A local energy with a node for a quadratic-plus-quartic potential on the line

(a) A particle on the line has H = −d²/dx² + V with V = x⁴/4 − x²/2 (ħ²/2m = 1). E₀ < E₁ < … are its levels among even states. Bound the excited level E₁.
(b) E₀ < E₁ < … are its levels among odd states. The rest is as in (a).

Bounds are rounded outwards (lower ones down, upper ones up). Gaps and percentages come from the rounded numbers as printed.

(a) By symmetry all formulas are written for x > 0.

Let ξ = P exp(−∫W dx) have one node in x > 0. States that vanish at ξ's node form a subspace of codimension one, on which Barta's argument works on each side, so E₁ ≥ inf U with U = Hξ/ξ = V + W′ − W² + (2WP′ − P″)/P. W is chosen to cancel the pole, and primes mean d/dx.

Take P = x² − 1/2 and W = x. Then
  2WP′ − P″ = 4x² − 2 = 4(x² − 1/2)
  V + W′ − W² = x⁴/4 − 3x²/2 + 1
  U = x⁴/4 − 3x²/2 + 5
  U − 11/4 = x⁴/4 − 3x²/2 + 9/4 = (1/4)(x² − 3)² ≥ 0
so E₁ ≥ 11/4 = 2.75.

Upper bound. The eigenvalues of H on any two-dimensional subspace, its Ritz values, lie above E₀ and E₁ in turn. Take φ = e^(−x²/2) and the orthogonal χ = (x² − 1/2)φ. Matrix elements are taken as (g, Hh) = ∫(g′h′ + Vgh). Averaging over the normalized φ², ⟨xⁿ⁺²⟩/⟨xⁿ⟩ = (n + 1)/2, so ⟨x²⟩ = 1/2, ⟨x⁴⟩ = 3/4, ⟨x⁶⟩ = 15/8 and ⟨x⁸⟩ = 105/16. Then
  (φ, Hφ) = ⟨x⁴/4 + x²/2⟩ = 3/16 + 1/4 = 7/16
  (φ, Hχ) = ⟨x⁶/4 + 3x⁴/8 − 9x²/4⟩ = 15/32 + 9/32 − 9/8 = −3/8
  (χ, Hχ) = ⟨x⁸/4 + x⁶/4 − 71x⁴/16 + 49x²/8⟩ = 105/64 + 15/32 − 213/64 + 49/16 = 59/32
  ‖χ‖² = ⟨x⁴ − x² + 1/4⟩ = 3/4 − 1/2 + 1/4 = 1/2
The Ritz values solve (E − 7/16)(E − 59/16) = 9/32, so E₀ ≤ 33/16 − √((13/8)² + 9/32) = 33/16 − √187/8 < 0.36 and E₁ ≤ 33/16 + √((13/8)² + 9/32) = 33/16 + √187/8 < 3.78.

So 2.75 ≤ E₁ ≤ 3.78, a gap of 31% of the spacing E₁ − E₀ (3.32). Numerically (uncertified) E₁ ≈ 3.662. On the same scale the lower bound misses it by 27%, and the upper by 3.6%.

(b) Writing ψ = xf(|x|) makes f a radial function in 3 dimensions, with ∇²f = f″ + 2f′/x and weight x². Below, x stands for |x|.

States that vanish at ξ's node form a subspace of codimension one, on which Barta's argument works on each side, so E₁ ≥ inf U with U = Hξ/ξ = V + div W − W² + (2WP′ − ∇²P)/P and div W = W′ + 2W/x.

Take P = x² − 3/2 and W = x. Then
  2WP′ − ∇²P = 4x² − 6 = 4(x² − 3/2)
  V + div W − W² = x⁴/4 − 3x²/2 + 3
  U = x⁴/4 − 3x²/2 + 7
  U − 19/4 = x⁴/4 − 3x²/2 + 9/4 = (1/4)(x² − 3)² ≥ 0
so E₁ ≥ 19/4 = 4.75.

Upper bound. Take φ = e^(−5x²/8) and the orthogonal χ = (x² − 6/5)φ. Averaging over the normalized φ², ⟨xⁿ⁺²⟩/⟨xⁿ⟩ = 2(n + 3)/5, so ⟨x²⟩ = 6/5, ⟨x⁴⟩ = 12/5, ⟨x⁶⟩ = 168/25 and ⟨x⁸⟩ = 3024/125. Then
  (φ, Hφ) = ⟨x⁴/4 + 17x²/16⟩ = 3/5 + 51/40 = 15/8
  (φ, Hχ) = ⟨x⁶/4 + 61x⁴/80 − 151x²/40⟩ = 42/25 + 183/100 − 453/100 = −51/50
  (χ, Hχ) = ⟨x⁸/4 + 37x⁶/80 − 719x⁴/100 + 1153x²/100⟩ = 756/125 + 777/250 − 2157/125 + 3459/250 = 717/125
  ‖χ‖² = ⟨x⁴ − 12x²/5 + 36/25⟩ = 12/5 − 72/25 + 36/25 = 24/25
The Ritz values solve (E − 15/8)(E − 239/40) = 867/800, so E₀ ≤ 157/40 − √((41/20)² + 867/800) < 1.63 and E₁ ≤ 157/40 + √((41/20)² + 867/800) < 6.23.

So 4.75 ≤ E₁ ≤ 6.23, a gap of 33% of the spacing E₁ − E₀ (4.44). Numerically (uncertified) E₁ ≈ 6.051. On the same scale the lower bound misses it by 29%, and the upper by 4.0%.